A Landau-level droplet of seven spin-polarized fermions at L = 41 with second-level Coulomb repulsion: bounds from smaller clusters

Seven spin-polarized fermions in the plane are restricted to one Landau level, with orbitals of angular momentum 0, 1, 2, … and total angular momentum L = 41, which leaves 364 states. A pair of relative angular momentum m (odd) has the energy V_m = [(2m − 1)!!/(2m)!!] (8m − 3)(8m − 11)/[16(2m − 1)(2m − 3)], which is 1/r in the n = 1 level, scaled. Bound the least interaction energy E.

Bounds are rounded outwards (lower ones down, upper ones up), the certificate's constant down, and the first term of each S(x) up. Gaps come from the printed numbers.

The energy is Σ V_m n_m, where n_m ≥ 0 is the mean number of pairs with that m, so conditions on the n_m bound it from below. The m of the 21 pairs sum to 7/2 times the part of L that isn't in the centre of mass, so Σ m n_m ≤ 7·41/2 = 143.5, a mean m ≤ 41/6. The optimum, on the convex hull of V_m, is n₅ = 1.75 and n₇ = 19.25, with V₅ = 1073/4096 and V₇ ≈ 0.2184, so E ≥ 1.75·(1073/4096) + 19.25·0.2184 → 4.66.

The guiding-centre structure factor at wave number √x is a mean square. Averaged over directions, that says S(x) = 3.5 exp(x/2) + Σ n_m L_m(x) ≥ 0, with Laguerre's L_m. With the first term rounded up, that optimum has S(0.5) ≈ 4.5 + 1.75·(−0.446) + 19.25·(−0.518) ≈ −6.3. Imposing it at 19 points up to x = 5 gives 5.49, at n₁ ≈ 3.81, n₅ ≈ 8.46, n₁₁ ≈ 8.09 and n₁₃ ≈ 0.648 (rounded afterwards). The rounded certificate is V_m ≥ 0.4181 − 0.0183 m + 0.142 L_m(0.5) + 0.000513 L_m(5) for m = 1, 3, …, 41, so E ≥ 21·0.4181 − 0.0183·143.5 − 0.142·4.5 − 0.000513·42.64 ≥ 5.49.

Clusters give another bound. Let e_k(M) be the least energy of k particles with angular momentum M. Any k of the seven have the same energy per pair as the whole, and a mean internal M ≤ 41(k − 1)/6, so the lower convex hull of e_k over all M ≤ 41 bounds that energy. Only M near the mean are listed, but the hull also takes in the others, bounded by diagonalization or by the hull for k − 1.
k = 3, mean M ≤ 41/3: for M = 9 to 18, e₃ ≥ 0.8801, 0.8801, 0.8495, 0.7437, 0.7437, 0.7316, 0.6518, 0.6518, 0.6419, 0.5885. The hull rests on M = 12 and 15, so E ≥ (21/3)·[(4/9)·0.7437 + (5/9)·0.6518] ≥ 4.84.
k = 4, mean M ≤ 41/2: for M = 16 to 25, e₄ ≥ 1.7238, 1.6782, 1.5858, 1.5858, 1.5417, 1.5102, 1.4134, 1.4134, 1.388, 1.3693. The hull rests on M = 18 and 22, so E ≥ (21/6)·[(3/8)·1.5858 + (5/8)·1.4134] ≥ 5.17.
k = 5, mean M ≤ 82/3: for M = 23 to 32, e₅ ≥ 2.8179, 2.7761, 2.697, 2.6742, 2.6184, 2.5606, 2.5345, 2.4551, 2.4479, 2.3977. The hull rests on M = 25 and 30, so E ≥ (21/10)·[(8/15)·2.697 + (7/15)·2.4551] ≥ 5.42.
k = 6, mean M ≤ 205/6: for M = 30 to 39, e₆ ≥ 4.2491, 4.1585, 4.1219, 4.0406, 4.0306, 3.9351, 3.8855, 3.8274, 3.8051, 3.7351. The hull rests on M = 33 and 37, so E ≥ (21/15)·[(17/24)·4.0406 + (7/24)·3.8274] ≥ 5.56.

From above, the best single configuration, in the orbitals 2, 4, 5, 6, 7, 8, 9, has n₁, n₃, …, n₁₅ ≈ 4.38, 2.85, 2.76, 2.75, 2.93, 2.25, 1.75, 0.96 and, from all its unrounded n_m, E ≤ 5.81. Diagonalization gives 3.65, 3.00, 3.89, 2.52, 2.54, 2.25, 1.56, 0.89 and E ≤ 5.70.
bound | largest matrix | E ≥ | gap/5.70 | time
pairs | 1 | 4.66 | 18% | –
pairs and S(x) | 1 | 5.49 | 3.7% | 10 ms
k = 3 | 27 | 4.84 | 15% | 20 ms
k = 4 | 150 | 5.17 | 9.3% | 40 ms
k = 5 | 748 | 5.42 | 4.9% | 0.6 s
k = 6 | 709 | 5.56 | 2.5% | 0.4 s

For L = 38 to 43, the best of these methods, rerun at each L, put E in [5.76, 5.89], [5.69, 5.81], [5.63, 5.73], [5.56, 5.70], [5.50, 5.60], [5.44, 5.57].